The Neumann gap of a polyomino of 21 squares

· · A · · · ·
· · B C D · ·
· E F G H I ·
· J K L M N O
P Q R S · T ·
· · U · · · ·

With ∂ψ/∂n = 0 on the boundary of these 21 unit squares, the continuum −∇² has λ₁ = 0. Bound λ₂. Does the Payne–Weinberger bound for convex regions survive?

Bounds are rounded outwards (lower ones down, upper ones up). Widths come from the printed bounds.

Let m be the mean of ψ on a square. Over adjacent pairs, Σ(m − m′)² ≤ ∫|∇ψ|², and the variance within the squares is at most ∫|∇ψ|²/π². Adding the variances between and within them gives 1/λ₂ ≤ 1/a + 1/π², where a is the gap of the squares' graph Laplacian.

Dropping BF, DH, EJ, FK, HM, IN, QR and RS leaves a tree. Join every pair of squares by its path. By Cauchy–Schwarz, 21/a is at most the largest total length of the paths through one link.

link | smaller side | sizes | each side's summed distances to it | total length
GL | ABCDEFGHI | 9, 12 | 14, 25 | 9×12 + 12×14 + 9×25 = 501
KL | JKPQRU | 6, 15 | 9, 33 | 6×15 + 15×9 + 6×33 = 423
LM | MNOT | 4, 17 | 5, 39 | 4×17 + 17×5 + 4×39 = 309
CG | ABCD | 4, 17 | 4, 43 | 4×17 + 17×4 + 4×43 = 308
JK | JPQ | 3, 18 | 3, 51 | 3×18 + 18×3 + 3×51 = 261
MN | NOT | 3, 18 | 2, 56 | 3×18 + 18×2 + 3×56 = 258
JQ | PQ | 2, 19 | 1, 69 | 2×19 + 19×1 + 2×69 = 195
BC | AB | 2, 19 | 1, 61 | 2×19 + 19×1 + 2×61 = 179
KR | RU | 2, 19 | 1, 54 | 2×19 + 19×1 + 2×54 = 165
FG | EF | 2, 19 | 1, 48 | 2×19 + 19×1 + 2×48 = 153
GH | HI | 2, 19 | 1, 48 | 2×19 + 19×1 + 2×48 = 153
PQ | P | 1, 20 | 0, 88 | 20 + 88 = 108
AB | A | 1, 20 | 0, 80 | 20 + 80 = 100
NO | O | 1, 20 | 0, 75 | 20 + 75 = 95
NT | T | 1, 20 | 0, 75 | 20 + 75 = 95
RU | U | 1, 20 | 0, 73 | 20 + 73 = 93
EF | E | 1, 20 | 0, 67 | 20 + 67 = 87
HI | I | 1, 20 | 0, 67 | 20 + 67 = 87
CD | D | 1, 20 | 0, 63 | 20 + 63 = 83
LS | S | 1, 20 | 0, 47 | 20 + 47 = 67

So a ≥ 7/167 and λ₂ ≥ 0.0417. The full Laplacian has the diagonal (1, 3, 3, 2, 2, 4, 4, 4, 2, 3, 4, 4, 3, 4, 1, 1, 3, 4, 2, 1, 1). With 0.205 taken off it, the pivots are 0.795, 1.54, 2.14, 1.33, 1.80, 2.32, 2.31, 2.06, 1.31, 2.00, 2.04, 1.70, 0.051, −69.8, 0.809, 0.795, 1.30, 3.34, 1.87, 0.192, 0.0012. Only N's is negative, so a > 0.205 and λ₂ ≥ 0.200. From above, try a bilinear ψ with these corner values:

  ·   ·  −1  −1   ·   ·   ·   ·
  ·   ·  −1   0   4   6   ·   ·
  ·  −8  −5  −1   4   9  13   ·
  ·  −9  −8  −3   4  11  16  20
−17 −14 −11  −6   0  14  18  20
−17 −15 −12  −9  −6  19  18   ·
  ·   · −12 −12   ·   ·   ·   ·

Summed from A to U, ∫|∇ψ|² = (4 + 84 + 124 + 96 + 52 + 160 + 226 + 226 + 160 + 124 + 204 + 328 + 712 + 160 + 64 + 40 + 60 + 124 + 252 + 76 + 36)/6 = 552, ∫ψ² = (22 + 150 + 172 + 1236 + 2050 + 730 + 148 + 1876 + 5482 + 4030 + 1866 + 220 + 2236 + 7912 + 12352 + 8950 + 6114 + 3310 + 1116 + 10744 + 4572)/36 = 6274/3 and ∫ψ = −9/4. Without its mean, ψ gives λ₂ ≤ 0.264. On triangles of diameter h, Crouzeix–Raviart elements with Liu's correction, and conforming linear ones, give these lower and upper bounds:

h | edges | lower | upper | width/upper | time
1 | 140 | 0.217 | 0.266 | 18% | 10 ms
1/2 | 532 | 0.230 | 0.249 | 7.6% | 20 ms
1/4 | 2072 | 0.2357 | 0.2429 | 3.0% | 40 ms
1/8 | 8176 | 0.2378 | 0.2406 | 1.2% | 0.4 s (also bounding λ₃ to λ₆)

The farthest corners are 7 apart across and 2 in height. For a convex region, Payne and Weinberger would give λ₂ ≥ π²/53 = 0.186. Here it happens to hold, since λ₂ ≥ 0.2378.